Barta's bound for the Heisenberg model on a 16-site fragment of the square lattice

For 16 spins 1/2, H = Σ Sᵢ·Sⱼ over 22 bonds: the path 11–12–…–15, 1–2, 1–3, 2–4, 3–4, 3–7, 4–5, 4–8, 5–6, 5–9, 6–10, 7–8, 7–11, 8–9, 8–12, 9–10, 9–13, 10–14, 14–16. Bound the lowest energy E with total Sᶻ = 1, and the step from E to the lowest energy with Sᶻ = 2.

Bounds are rounded outwards (lower ones down, upper ones up) unless marked “about”. Errors and the step's range come from the printed bounds.

Rotating the sublattice {1,4,6,7,9,12,14} by π about z (Marshall) makes every exchange element −1/2, so E ≥ min Hψ/ψ for any ψ > 0 on the 11,440 configurations with 7 spins down. By Lieb–Mattis the ground state has spin (9 − 7)/2 = 1, so E is its energy. If a counts antiparallel bonds, ψ = 1 has Hψ/ψ = 5.5 − a. As a is at most 22 and averages 22×2×7×9/(16×15) = 231/20, −16.5 ≤ E ≤ −6.050.

Take ψ = tᵃ with t = 1.29. Exchanging an antiparallel bond's spins adds −½t^(the change in a) to the diagonal energy. The worst configuration at each a:
a | configurations | down spins of the worst | Hψ/ψ
22 | 1 | {1,4,6,7,9,12,14} | −5.5 − ½(t⁻² + 7t⁻³ + 3t⁻⁴ + 9t⁻⁵ + 2t⁻⁶) ≥ −9.450
20 | 2 | {2,4,6,7,9,12,14} | −4.5 − ½(t² + t⁻¹ + t⁻² + 7t⁻³ + 2t⁻⁴ + 7t⁻⁵ + t⁻⁶) ≥ −9.100
19 | 19 | {2,3,6,7,9,12,14} | −4 − ½(t + 1 + 4t⁻¹ + t⁻² + 6t⁻³ + 2t⁻⁴ + 4t⁻⁵) ≥ −9.315
18 | 39 | {1,4,5,7,10,12,14} | −3.5 − ½(2t + 5t⁻¹ + 4t⁻² + 6t⁻³ + t⁻⁴) ≥ −9.508
17 | 103 | {1,4,6,7,12,13,14} | −3 − ½(t⁵ + 7t⁻¹ + t⁻² + 4t⁻³ + 3t⁻⁴ + t⁻⁵) ≥ −9.414
16 | 279 | {1,4,6,7,8,12,14} | −2.5 − ½(t⁶ + 1 + 5t⁻¹ + 3t⁻² + 6t⁻³) ≥ −9.542
15 | 563 | {1,4,8,9,10,11,14} | −2 − ½(t³ + 4t + 8t⁻¹ + 2t⁻²) ≥ −9.356
14 | 1009 | {2,4,6,7,8,12,14} | −1.5 − ½(t⁶ + t² + 2t + 2 + 4t⁻¹ + 4t⁻³) ≥ −9.409
13 | 1617 | {2,3,4,10,11,13,14} | −1 − ½(t⁴ + t³ + 5t + 3 + 3t⁻¹) ≥ −9.346
12 | 2115 | {2,3,7,9,10,13,14} | −0.5 − ½(t⁴ + 2t³ + t² + 5t + 1 + t⁻¹ + t⁻²) ≥ −9.277
11 | 2127 | {1,7,8,9,10,13,14} | −½(t⁵ + t⁴ + t³ + t² + 4t + 2 + t⁻¹) ≥ −9.044
10 | 1643 | {1,3,7,9,10,13,14} | 0.5 − ½(t⁵ + t⁴ + 2t³ + 2t² + 4t) ≥ −9.062
9 | 1055 | {1,3,6,7,10,11,14} | 1 − ½(3t⁵ + 2t³ + t² + t + 2t⁻¹) ≥ −8.758
8 | 555 | {3,4,5,7,8,9,15} | 1.5 − ½(t⁵ + t⁴ + 6t³) ≥ −8.111
7 | 213 | {2,4,5,8,9,12,13} | 2 − ½(4t⁵ + 2t³ + t²) ≥ −8.124
6 | 72 | {2,4,5,6,8,9,10} | 2.5 − ½(3t⁵ + 2t³ + t²) ≥ −5.838
5 | 23 | {1…6,15} | 3 − ½(t⁶ + t⁵ + t⁴ + 2t³) ≥ −4.622
4 | 5 | {5,6,9,10,13,14,15} | 3.5 − ½(t⁶ + t⁵ + t⁴ + t³) ≥ −3.049
So E ≥ −9.542. Raising t worsens the row a = 16, and lowering it a = 18. Numerically, those values of a hold 13% and 9.3% of the true state's weight.

For comparison, H is the sum of the stars of 2, 3 and 4 bonds around {1,4,6,7,9,12,14}, with the minima −(2 + 2)/4, −(3 + 2)/4 and −(4 + 2)/4, so E ≥ −2×1 − 2×1.25 − 3×1.5 = −9.

The eigenvector certifies −8.35133 ≤ E ≤ −8.35132. Barta's and Rayleigh's bounds, each optimized, with parameters counted after symmetry and errors relative to that upper end:
  tᵃ (1 parameter): −9.528 (14%) and −7.795 (6.7%)
  a factor per bond and site (35 parameters, 0.9 s): −8.934 (7.0%) and −8.071 (3.4%)
  + pairs at distance 2 (65 parameters, 2 s): −8.832 (5.8%) and −8.247 (1.2%)
  + all pairs (105 parameters, 17 s): −8.688 (4.0%) and −8.296 (0.66%)
Rayleigh's best t is about 1.411, and at its unrounded value Barta's bound is about −13.0.

With 6 spins down, such functions give [−7.981, −7.574]. So by them alone the step lies between −7.981 + 8.296 = 0.315 and −7.574 + 8.688 = 1.114. That sector's eigenvector certifies [−7.60920, −7.60919], and the two eigenvectors narrow the difference to [0.74212, 0.74214].